Weighted cluster bounds for the t–J model on the tetragonal lattice of chains at n = 7/8

Spin-½ electrons move on an infinite three-dimensional lattice, and the operators c are projected so that no site is doubly occupied. The bond vectors, in the lattice basis, are of two types:
  α (chains): (1,0,0), with t = 1, J = 1
  β (between chains): (0,1,0), (0,0,1), with t = 0.8, J = 0.64
Each site has six bonds.

  H = Σ_bonds [−t T_ij + J(S_i·S_j − (1/4) n_i n_j)],

with T_ij = Σ_σ (c†_iσ c_jσ + h.c.), n_i = n_i↑ + n_i↓ and S_i the spin at i. There are n = 7/8 electrons per site, and e is the ground-state energy per site. How well do clusters of 2 to 10 sites bound e from below?

Bounds are rounded outwards (lower ones down, upper ones up), and levels are rounded down unless marked “about”. Gaps and percentages come from the printed numbers.

Single bonds. Sharing each site's terms equally among its bonds writes H − μ Σ n_i, with μ = 1, as a sum of two-site operators h.
  α, 1 per cell: h = −T_12 + S_1·S_2 − 0.25 n_1 n_2 − (1/6)(n_1 + n_2). With N = 0 to 2 electrons the lowest levels are 0, −7/6 and −4/3.
  β, 2 per cell: h = −0.8 T_12 + 0.64 S_1·S_2 − 0.16 n_1 n_2 − (1/6)(n_1 + n_2). The levels are 0, −29/30 and −73/75.
A cell has ⟨Σ n_i⟩ = 0.875, so e ≥ −1.3334 + 2 × (−0.9734) + 1 × 0.875 = −2.4052.

Upper bounds come from trial states. Uncorrelated sites, filled at random, have energy about −0.4364. A Fermi sea with one fixed spin direction on each site (a net spin of 0.11 per site) gives e ≤ −0.9197. Separate rods holding 2/3 of the bonds, in matrix-product states of bond dimension 120, give e ≤ −1.1082. A gap is the distance from a lower bound to −1.1082, relative to the energy −0.4364 + 1.1082 = 0.6718 gained over the uncorrelated sites.

Anderson's clusters. Averaging a ground state over the lattice's symmetries keeps its energy and gives equivalent terms equal means. So if a cluster operator h has the same total coefficient, for each type of term, as one cell of H − μ Σ n_i, then e − 0.875μ = ⟨h⟩, which is at least the lowest level λ of h over all sectors of particle number and Sᶻ. Each bound has its own best μ, and a cluster's means refer to a mixture of the lowest states of h with the right density. The table gives the lower bound on e when each total is shared equally, and when the shares are optimized. Sites are named by position, so 100 is the site at (1,0,0).
row | sites | shape | bonds | largest sector | equal weights | optimized | gap | seconds
(a) | 000 001 100 | path | 1α 1β | 6 | −2.0178 | −2.0118 | 135% | <0.1
(b) | 000 001 100 101 | 4-ring | 2α 2β | 12 | −1.8364 | −1.8364 | 108% | <0.1
(c) | 010 100 110 210 | star | 2α 1β | 12 | −1.9303 | −1.8816 | 115% | <0.1
(d) | 000 001 100 101 200 | 4-ring, one dangling site | 3α 2β | 30 | −1.8290 | −1.7730 | 99% | 0.2
(e) | 011 101 110 111 211 | star | 2α 2β | 30 | −1.6859 | −1.6179 | 76% | <0.1
(f) | 000 001 100 101 200 201 | two 4-rings | 4α 3β | 90 | −1.7761 | −1.7492 | 95% | <0.1
(g) | 011 101 110 111 112 211 | star | 2α 3β | 90 | −1.5617 | −1.4981 | 58% | <0.1
(h) | 000 001 010 011 100 101 110 | three 4-rings | 3α 6β | 210 | −1.6638 | −1.6167 | 76% | 0.2
(i) | 011 101 110 111 112 121 211 | star | 2α 4β | 210 | −1.4990 | −1.4313 | 48% | 0.2
(j) | 000 001 010 011 100 101 110 111 | six 4-rings | 4α 8β | 560 | −1.6054 | −1.6054 | 74% | 0.1
(k) | 011 012 101 110 111 112 121 211 | 4-ring, four dangling sites | 3α 5β | 560 | −1.5582 | −1.4273 | 47% | 1
(l) | 000 001 010 011 100 101 110 111 200 | six 4-rings, one dangling site | 5α 8β | 1680 | −1.5490 | −1.5136 | 60% | 1
(m) | 010 011 012 101 110 111 112 121 211 | two 4-rings, three dangling sites | 4α 6β | 1680 | −1.5919 | −1.4247 | 47% | 2
(n) | 000 001 010 011 100 101 110 111 200 201 | seven 4-rings | 6α 9β | 4200 | −1.5459 | −1.5007 | 58% | 6
(o) | 010 011 012 021 101 110 111 112 121 211 | three 4-rings, two dangling sites | 5α 7β | 4200 | −1.6081 | −1.4229 | 47% | 9
With equal weights (f), (h), (j), (k), (l), (m), (n) and (o) each lose to some smaller cluster. Optimized, (g) with 6 sites beats every equal-weight row. At equal size, optimized (e) beats (d), (g) beats (f), (i) beats (h), (k) beats (j), (m) beats (l) and (o) beats (n) despite having fewer bonds.

Number the sites as listed, from 1. Row (a) has bonds α 13, β 12. Its optimized weights, at μ = 2.31, round to
  h = −T_13 − 1.6 T_12 + S_1·S_3 + 1.28 S_1·S_2 − 0.25 n_1 n_3 − 0.32 n_1 n_2 − 0.88 n_1 − 0.88 n_2 − 0.55 n_3.
With 0, 1, 2, … electrons the lowest levels are about 0.00, −2.73, −4.033, −4.033. The proved minimum gives e ≥ −4.0334 + 2.31 × 0.875 ≥ −2.0122. A separate certificate, not shown, has less rounded coefficients, and its own minimum over all particle numbers gives −2.0118.

Row (e) has bonds α 14 45, β 24 34. Its optimized weights, at μ = 1.5, round to
  h = −(T_14 + T_45)/2 − 1.6(T_24 + T_34)/2 + (S_1·S_4 + S_4·S_5)/2 + 1.28(S_2·S_4 + S_3·S_4)/2 − 0.25(n_1 n_4 + n_4 n_5)/2 − 0.32(n_2 n_4 + n_3 n_4)/2 + 0.06(n_1 + n_5)/2 − 0.4(n_2 + n_3)/2 − 1.16 n_4.
The levels are about 0.00, −2.08, −2.86, −2.924, −2.930, −2.930. The proved minimum gives e ≥ −2.9304 + 1.5 × 0.875 = −1.6179.

Row (g) has bonds α 14 46, β 24 34 45. Its optimized weights, at μ = 1.03, round to
  h = −(T_14 + T_46)/2 − 1.6(T_24 + T_34 + T_45)/3 + (S_1·S_4 + S_4·S_6)/2 + 1.28(S_2·S_4 + S_3·S_4 + S_4·S_5)/3 − 0.25(n_1 n_4 + n_4 n_6)/2 − 0.32(n_2 n_4 + n_3 n_4 + n_4 n_5)/3 + 0.04(n_1 + n_6)/2 − 0.16(n_2 + n_3 + n_5)/3 − 0.91 n_4.
The levels are about 0.00, −1.71, −2.34, −2.371, −2.400, −2.401, −2.400. The proved minimum gives e ≥ −2.4007 + 1.03 × 0.875 ≥ −1.4995. A separate certificate with less rounded coefficients gives −1.4981.

Row (i) has bonds α 14 47, β 24 34 45 46. In its certificate, at μ = 0.72, h is the sum over rows of the coefficient times the average of the operators.
operators | equal share | mean at equal shares (uncertified) | optimized coefficient, rounded
n_i, total −0.72:
  n_1, n_7 | 2/7 | 0.85 | −0.05
  n_2, n_3, n_5, n_6 | 4/7 | 0.93 | −0.06
  n_4 | 1/7 | 0.71 | −0.61
The terms that leave no choice add −(T_14 + T_47)/2 − 1.6(T_24 + T_34 + T_45 + T_46)/4 + (S_1·S_4 + S_4·S_7)/2 − 0.25(n_1 n_4 + n_4 n_7)/2 + 1.28(S_2·S_4 + S_3·S_4 + S_4·S_5 + S_4·S_6)/4 − 0.32(n_2 n_4 + n_3 n_4 + n_4 n_5 + n_4 n_6)/4.
The levels are about 0.00, −1.42, −1.99, −2.012, −2.028, −2.045, −2.061, −2.061. The proved minimum gives e ≥ −2.0613 + 0.72 × 0.875 = −1.4313. Equal weights let ⟨n_2⟩ exceed ⟨n_4⟩ by 0.22, and the optimum brings both to about 0.88.

Reweighting (i) gains 0.0677, or 17% of its gap at equal weights.

The gap 0.3231 of (i) splits among the terms of H by the difference of their uncertified means:
term | coefficient per site | mean in the bound | in the best trial state | part of the gap
T_ij on α bonds | −1 | 0.20952 | 0.17283 | 0.0367
T_ij on β bonds | −1.6 | 0.17419 | 0.06449 | 0.1755
S_i·S_j on α bonds | 1 | −0.30401 | −0.26186 | 0.0422
n_i n_j on α bonds | −0.25 | 0.75000 | 0.75776 | −0.0019
S_i·S_j on β bonds | 1.28 | −0.16520 | −0.10587 | 0.0759
n_i n_j on β bonds | −0.32 | 0.75000 | 0.76698 | −0.0054
These approximate parts add up to 0.3230.

Result: −1.4229 ≤ e ≤ −1.1082, a gap of 47%. The lower bound comes from row (o), by a separate certificate that is not shown. The best mean-field energy found, −0.9197, is too high by 0.1885 to 0.5032.